Two-electron density-matrix bounds for quintet NbF, (12e, 10o)

The bond length is set to 1.87 Å. H is the Coulomb Hamiltonian of 12 electrons in the 10 natural orbitals of a ⁵B₂ CASSCF/def2-SVP (core potential on Nb) solution, with 5 inner orbitals (3 a₁, 1 b₁, 1 b₂) kept full. This finite model is defined by its integrals in double precision, and its lower bounds say nothing about the continuum.

Orbitals (C2v labels; main atomic weights; outer means beyond the valence shells):
1 (a₁): F 2sσ
2 (b₁): F 2pπ
3 (a₁): σ on F; F 2p 85%, Nb 4d 10%
4 (b₂): F 2pπ
5 (b₁): Nb 4dπ
6 (a₁), 7 (a₂): Nb 4dδ
8 (a₁): σ on Nb; Nb 5s 81%, Nb 4d 12%
9 (b₂): partly outer F pπ
10 (a₁): partly outer F pσ

The determinant Φ with occupations |2222111100⟩ and unpaired spins up lies at −155.7340 hartree. E is H's lowest quintet eigenvalue, in millihartree (mEh) from there, and −E will be called the correlation energy. How closely does each positivity condition bound E, and what does it forbid?

Energy bounds are rounded outwards (lower ones down, upper ones up). The gaps and percentages that follow come from the printed numbers, and are rounded down where marked ≥.

⟨H⟩ is linear in the one- and two-electron density matrices (the moments), so its minimum under conditions that every state obeys is a lower bound, here certified in interval arithmetic. The minimizing moments are called the optimum. With annihilators a, occupations n = a†a and their total N, ⟨B†B⟩ ≥ 0 for any linear combination B of monomials aa (D), a†a† (Q) or a†a (G). For aaa (T1) or a†aa (T2), the three-electron terms cancel in ⟨B†B + BB†⟩ ≥ 0. T2′ is ⟨B†B + CC†⟩ ≥ 0, where C is of type a†aa and B adds single annihilators to it. The moments are averaged over the quintet (Ψ's below, too), and obey the sum rules ⟨S²⟩ = 6 and ⟨X(N − 12)⟩ = 0 for X = 1 or a†a. So the 12 electrons form 18 singlet and 48 triplet pairs, and the 8 holes 7 and 21. The 755 distinct moments fill blocks of these sizes.
operators | A₁ | A₂ | B₁ | B₂
D, Q, spin 0 | 22 | 9 | 12 | 12
D, Q, spin 1 | 12 | 9 | 12 | 12
G, spin 0 | 34 | 18 | 24 | 24
G, spin 1 | 34 | 18 | 24 | 24
T1, spin 1/2 | 93 | 73 | 82 | 82
T1, spin 3/2 | 24 | 32 | 32 | 32
T2, spin 1/2 | 284 | 220 | 248 | 248
T2, spin 3/2 | 117 | 105 | 114 | 114

H couples Φ by V = 278 mEh to a function with occupations |2211111111⟩ that lies Δ = 2603 above it, so those two alone reach about Δ/2 − √(V² + Δ²/4) = −29. Full CI (2,060 ⁵B₂ functions) gives a state Ψ with the leading weights |2222111100⟩ 0.979, |2211111111⟩ 0.0085, |2220111120⟩ 0.0049, |2202111102⟩ 0.0046, |2112211101⟩ 0.00086, |2121211110⟩ 0.00074 and occupations 2.000, 1.998, 1.980, 1.980, 1.002, 1.000, 1.000, 1.000, 0.020, 0.020. Ψ proves E ≤ −58.0507 and is numerically exact, so a lower bound's gap to that is its own slack. Among cheaper upper bounds, CISD (204 functions) gives −56.65, CISDT (842 functions) gives −57.42 and CISDTQ (1,661 functions) gives −58.0336, with excitations counted by orbital occupations.

In the ladder, Pauli caps each spin orbital at one electron. An eigenvalue is the least value of a condition's mean square over B with coefficients of norm 1, and the last column has those below −10⁻⁵ of the next two conditions, at each optimum.
conditions | E ≥ | gap | gap over −E | seconds | eigenvalues
D | −12771 | 12712.9493 | 21900% | 0.5 | Q −5.0, G −30
D+Pauli | −11436 | 11377.9493 | 19600% | 0.7 | Q −1.0, G −10
DQ | −1197 | 1138.9493 | 1962% | 0.8 | G −2.5, T1 −0.50
DG | −71.82 | 13.7693 | 24% | 1.1 | Q −0.092, T1 −0.088
DQG | −62.83 | 4.7793 | 8.2% | 1.7 | T1 −0.0068, T2 −0.0090
DQG+T1 | −59.979 | 1.9283 | 3.3% | 3.5 | T2 −0.00068, T2′ −0.0010
DQG+T2 | −58.679 | 0.6283 | 1.1% | 16 | T1 −0.00002, T2′ −0.00030
DQG+T1+T2 | −58.677 | 0.6263 | 1.1% | 16 | T2′ −0.00029
DQG+T1+T2′ | −58.2424 | 0.1917 | 0.33% | 18 | –

D alone lets orbital 7 [Nb 4dδ] hold 5.95 electrons, and Pauli closes 11% of the D gap.

The D+Pauli optimum violates Q, for example on orbital 7 [Nb 4dδ]. For B = a†₇↑a†₇↓, B†B = (1−n₇↑)(1−n₇↓) = 1 − n₇↑ − n₇↓ + n₇↑n₇↓ has the rounded mean 0.000 in Ψ, but −1.000 in that optimum. In all, Q closes 90% of the D+Pauli gap. Imposing this inequality alone gives E ≥ −11332, or 1.0% of the gain from Q.

The DQ optimum violates G, for example on orbitals 8 [σ on Nb] and 10 [partly outer F pσ]. For B = a†₈↑a₁₀↑, B†B = (1−n₈↑)n₁₀↑ = n₁₀↑ − n₈↑n₁₀↑ has the mean 0.005 in Ψ, but −1.097 in that optimum. In all, G closes 99.6% of the DQ gap. Imposing this inequality alone gives E ≥ −1175, or 1.9% of the gain from G. All of G on these 2 orbitals gives E ≥ −1163, or 3.0% of that gain.

The DG optimum violates Q, for example on orbitals 2 [F 2pπ] and 5 [Nb 4dπ]. Take B₁ = a†₅↑a†₅↓ and B₂ = a†₂↑a†₂↓.
rounded mean of | Ψ | DG
B₁†B₁ = (1−n₅↑)(1−n₅↓) = 1 − n₅↑ − n₅↓ + n₅↑n₅↓ | 0.000 | 0.008
B₂†B₂ = (1−n₂↑)(1−n₂↓) = 1 − n₂↑ − n₂↓ + n₂↑n₂↓ | 0.000 | −0.010
B₁†B₂ = a₅↓a₅↑a†₂↑a†₂↓ = a†₂↑a†₂↓a₅↓a₅↑ | 0.000 | −0.049
The last column's −0.010 for B₂ is already impossible, and the cross term makes it worse. For B = B₁ + B₂, ⟨B†B⟩ = 0.008 − 0.010 − 2×0.049 = −0.100, against 0.000 in Ψ. In all, Q closes 65% of the DG gap. Imposing this 2×2 block alone gives E ≥ −70.21, or 18% of the gain from Q. All of Q on these 2 orbitals gives E ≥ −69.99, or 20% of that gain.

The DQG optimum violates T1, for example on orbitals 5 [Nb 4dπ] and 10 [partly outer F pσ]. For B = a₁₀↑a₅↓a₅↑ (braces are anticommutators), {B†, B} = n₅↑n₅↓n₁₀↑ + (1−n₅↑)(1−n₅↓)(1−n₁₀↑) = 1 − n₅↑ − n₅↓ − n₁₀↑ + n₅↑n₅↓ + n₅↑n₁₀↑ + n₅↓n₁₀↑ has the mean 0.001 in Ψ, but −0.003 in that optimum. In all, T1 closes 60% of the DQG gap. Imposing this inequality alone gives E ≥ −62.80, or 1.1% of the gain from T1. All of T1 on these 2 orbitals gives E ≥ −62.80, or 1.1% of that gain.

The DQG optimum violates T2, for example on orbitals 3 [σ on F] and 5 [Nb 4dπ]. For B = a†₃↓a₅↓a₅↑, {B†, B} = (1−n₃↓)n₅↑n₅↓ + n₃↓(1−n₅↑)(1−n₅↓) = n₃↓ − n₃↓n₅↑ − n₃↓n₅↓ + n₅↑n₅↓ has the mean 0.001 in Ψ, but −0.002 in that optimum. In all, T2 closes 87% of the DQG gap. Imposing this inequality alone gives E ≥ −62.80, or 0.7% of the gain from T2. All of T2 on these 2 orbitals gives E ≥ −62.80, or 0.7% of that gain.

The DQG+T1 optimum violates T2, for example on orbitals 2 [F 2pπ] and 7 [Nb 4dδ]. For B = a†₂↓a₇↓a₇↑, {B†, B} = (1−n₂↓)n₇↑n₇↓ + n₂↓(1−n₇↑)(1−n₇↓) = n₂↓ − n₂↓n₇↑ − n₂↓n₇↓ + n₇↑n₇↓ has the mean 0.00001 in Ψ, but −0.00012 in that optimum. In all, T2 closes 68% of the DQG+T1 gap. Imposing this inequality alone gains next to nothing. All of T2 on these 2 orbitals gains next to nothing.

T2′ closes 69% of the DQG+T1+T2 gap. Its eigenvalue −0.00029 at that optimum belongs to B = 0.92 a₁₀↑ − 0.13 n₃↑a₁₀↑ − 0.11 a†₄↓a₉↑a₃↓ + …

The optima's moments, here and above, are uncertified. In this selection, n with no arrow counts both spins, and S is an orbital's spin.
rounded mean of | Ψ | DQG+T1+T2′ | DQG+T1 | DQG | DQ
n₁ | 2.000 | 2.000 | 1.999 | 1.999 | 1.987
n₂ | 1.998 | 1.998 | 1.997 | 1.997 | 1.262
n₃ | 1.980 | 1.980 | 1.979 | 1.977 | 1.562
n₄ | 1.980 | 1.980 | 1.979 | 1.977 | 1.314
n₅ | 1.002 | 1.002 | 1.002 | 1.000 | 0.998
n₆ | 1.000 | 1.000 | 1.000 | 1.000 | 1.016
n₇ | 1.000 | 1.000 | 1.000 | 1.001 | 1.000
n₈ | 1.000 | 1.000 | 1.001 | 1.005 | 1.352
n₉ | 0.020 | 0.020 | 0.021 | 0.022 | 0.748
n₁₀ | 0.020 | 0.020 | 0.021 | 0.022 | 0.763
a†₉↑a†₉↓a₄↓a₄↑ | −0.070 | −0.071 | −0.071 | −0.073 | −0.063
a†₁₀↑a†₁₀↓a₃↓a₃↑ | −0.068 | −0.068 | −0.069 | −0.071 | −0.078
a†₁₀↑a†₁₀↓a₄↓a₄↑ | −0.009 | −0.009 | −0.008 | −0.014 | −0.001
S₇·S₈ | 0.250 | 0.250 | 0.250 | 0.248 | 0.000
S₆·S₈ | 0.250 | 0.250 | 0.250 | 0.248 | 0.001

So −58.2424 ≤ E ≤ −58.0507. CISD provably holds at least 56.65/62.83 ≥ 90.1% of the correlation energy by DQG, and 56.65/58.2424 ≥ 97.2% by DQG+T1+T2′.